Cutting a C₂₃H₁₇ anion with four hexagons into fragments: lower bounds in the Hubbard model

The neutral parent is C₂₃H₁₇, with the SMILES C=Cc1ccc([CH]c2cc3ccccc3c3ccccc23)cc1. Its 23 carbons, numbered in that order, have one π orbital each, and the 26 bonds are 1–2–…–21, 22–23, 3–23, 6–22, 8–21, 10–15 and 16–21. The Hamiltonian is H = −t Σ hᵢⱼ + U Σ nᵢ↑nᵢ↓, where hᵢⱼ = Σσ (c†ᵢσ cⱼσ + h.c.) hops along a bond. Here t = 1 and U = 2, so energies are in units of t.

We bound E₀, the lowest energy of this finite lattice model with 24 π electrons, using interacting pieces of at most six atoms.

Bounds are rounded outwards (lower ones down, upper ones up), unless marked “about”. Gaps and percentages come from the printed numbers.

From above, the best determinant found gives −18.708 and a matrix-product state of bond dimension 300 gives E₀ ≤ −20.193, with a hopping energy of −29.8. For a lower bound, put xᵢ = nᵢ − 1 and qᵢ = xᵢ²/2. Since Σxᵢ = 1, the on-site terms equal 2Σqᵢ + 1, and any multiple μ(Σxᵢ − 1) can be subtracted. If H is cut into pieces, E₀ is at least the sum of their lowest eigenvalues, each taken over all electron numbers N and spins S (Anderson's bound).

Start with the bonds. Each term is shared equally among those of the 26 pieces that contain it. Here μ = 1.8, which leaves a constant of 2.8. Like pieces share a row.

piece | how many | N, S | energy ≥
−h₁₂ + 2q₁ + q₂ − 1.8x₁ − 0.9x₂ | 1 | 3, 1/2 | −1.620
−h₂₃ + q₂ + (2/3)q₃ − 0.9x₂ − 0.6x₃ | 13 | 2, 0 | −1.641
−h₄₅ + q₄ + q₅ − 0.9(x₄ + x₅) | 8 | 2, 0 | −1.562
−h₈,₂₁ + (2/3)(q₈ + q₂₁) − 0.6(x₈ + x₂₁) | 4 | 2, 0 | −1.695

So E₀ ≥ 2.8 − 1.620 − 13×1.641 − 8×1.562 − 4×1.695 = −39.429. The pieces' ground states disagree: ⟨q₄⟩ is 0.189 in {4, 5} but 0.203 in {3, 4} (the symmetry-averaged trial state has 0.182). Moving a little of a term to the piece where it contributes the higher energy raises the sum.

The next table tunes the shares, then adds a free-electron piece that spans the whole graph (its minimum is −Σ|one-electron levels|), and then lets overlapping pieces trade terms Sᵢ·Sⱼ, xᵢxⱼ and longer hops that cancel in the sum. Each entry has its own tuned μ. A piece that lies inside a larger one is dropped. A linking piece is a bond that those rings miss, with its neighbours if that makes at most six.

pieces | how many | atoms in each | equal | tuned | free piece | trades | gap/hopping energy | seconds
bonds | 26 | 2 | −39.42 | −39.16 | −26.60 | −26.60 | 22% | 3.2
stars (an atom and its neighbours) | 22 | 3–4 | −24.80 | −23.15 | −22.99 | −22.71 | 8.4% | 6.6
connected triples | 36 | 3 | −27.30 | −26.03 | −23.87 | −23.56 | 11% | 8.8
hexagons with linking pieces | 7 | 5–6 | −23.97 | −23.02 | −22.14 | −21.74 | 5.2% | 16
connected sets of four | 57 | 4 | −27.45 | −22.81 | −22.67 | −21.86 | 5.6% | 59
bonds with all their neighbours | 25 | 4–6 | −24.98 | −22.59 | −22.44 | −21.24 | 3.5% | 61

For the bonds with all their neighbours, the three steps remove 50%, 3% and 25% of the equal shares' gap. Without the free piece, the tuned bonds do worse than simply dropping U, which gives about −31.27.

Here is a whole certificate on the hexagons with linking pieces, with the shares from the column “free piece” rounded. Here μ = 0.6, which leaves a constant of 1.6. A piece's slack is its mean in the trial state less its bound.

piece | copies | N, S | energy ≥ | slack
−h₁₂ − 0.95h₂₃ − 0.35(h₃₄ + h₃,₂₃) + 2(q₁ + q₂) + 1.3q₃ + 0.2(q₄ + q₂₃) − 0.6(x₁ + x₂) − 0.2x₃ − 0.05(x₄ + x₂₃) | 1 | 6, 0 | −2.430 | 0.160
−0.6(h₃₄ + h₃,₂₃) − 0.9(h₄₅ + h₂₂,₂₃) − 0.45(h₅₆ + h₆,₂₂) + 0.7q₃ + 1.8(q₄ + q₂₃) + 1.95(q₅ + q₂₂) + 0.6q₆ − 0.4x₃ − 0.55(x₄ + x₂₃) − 0.6(x₅ + x₂₂) − 0.35x₆ | 1 | 7, 1/2 | −3.433 | 0.209
−0.35(h₅₆ + h₆,₂₂) − 0.55h₆₇ − 0.1h₇₈ + 0.05(q₅ + q₈ + q₂₂) + 1.35q₆ + q₇ − 0.15x₆ − 0.25x₇ − 0.05x₈ | 1 | 5, 1/2 | −1.118 | 0.135
−0.15h₆₇ − 0.5h₇₈ − 0.35(h₈₉ + h₈,₂₁) + 0.05q₆ + q₇ + 1.75q₈ + 0.4q₉ + 0.3q₂₁ − 0.05(x₆ + x₂₁) − 0.3(x₇ + x₈) − 0.15x₉ | 1 | 6, 0 | −0.997 | 0.186
−0.25h₈₉ − 0.05(h₈,₂₁ + h₁₆,₂₁) − 0.35h₉,₁₀ − 0.15h₁₀,₁₅ − 0.1h₁₅,₁₆ + 0.2(q₈ + q₂₁) + 1.6q₉ + 0.8q₁₀ + 0.45q₁₅ + 0.35q₁₆ − 0.1(x₈ + x₁₅ + x₁₆) − 0.35x₉ − 0.15x₁₀ − 0.05x₂₁ | 1 | 7, 1/2 | −0.636 | 0.276
−0.5h₁₀,₁₁ − 0.2h₁₀,₁₅ − 0.95(h₁₁,₁₂ + h₁₂,₁₃) − 0.85h₁₃,₁₄ − 0.55h₁₄,₁₅ + 1.2q₁₀ + 2(q₁₁ + q₁₂ + q₁₃ + q₁₄) + 1.55q₁₅ − 0.4x₁₀ − 0.55(x₁₁ + x₁₂ + x₁₃ + x₁₄) − 0.45x₁₅ | 1 | 7, 1/2 | −3.196 | 0.246
−0.5h₁₆,₁₇ − 0.25h₁₆,₂₁ − 0.95h₁₇,₁₈ − h₁₈,₁₉ − 0.9h₁₉,₂₀ − 0.6h₂₀,₂₁ + 1.65q₁₆ + 2(q₁₇ + q₁₈ + q₁₉ + q₂₀) + 1.5q₂₁ − 0.45x₁₆ − 0.55(x₁₇ + x₁₈ + x₁₉ + x₂₀) − 0.5x₂₁ | 1 | 6, 0 | −3.377 | 0.260
−0.05(h₂₃ + h₃₄ + h₃,₂₃ + h₁₁,₁₂ + h₁₂,₁₃ + h₁₇,₁₈) − 0.1(h₄₅ + h₁₉,₂₀ + h₂₂,₂₃) − 0.2(h₅₆ + h₆,₂₂) − 0.3h₆₇ − 0.4(h₇₈ + h₈₉ + h₂₀,₂₁) − 0.6h₈,₂₁ − 0.65(h₉,₁₀ + h₁₀,₁₅) − 0.5(h₁₀,₁₁ + h₁₆,₁₇) − 0.15h₁₃,₁₄ − 0.45h₁₄,₁₅ − 0.9h₁₅,₁₆ − 0.7h₁₆,₂₁ − 0.05(x₆ + x₇ + x₁₀ + x₁₁ + x₁₂ + x₁₃ + x₁₄ + x₁₅ + x₁₆ + x₁₇ + x₁₈ + x₁₉ + x₂₀) − 0.15x₈ − 0.1x₉ | 1 | free | −8.661 | 0.583

So E₀ ≥ 1.6 − 2.430 − 3.433 − 1.118 − 0.997 − 0.636 − 3.196 − 3.377 − 8.661 = −22.248. The slacks add up to 2.055, which is this certificate's gap, and 28% of that lies in the free piece. The best entry in the table of all the cuts gives −21.24 ≤ E₀ ≤ −20.193.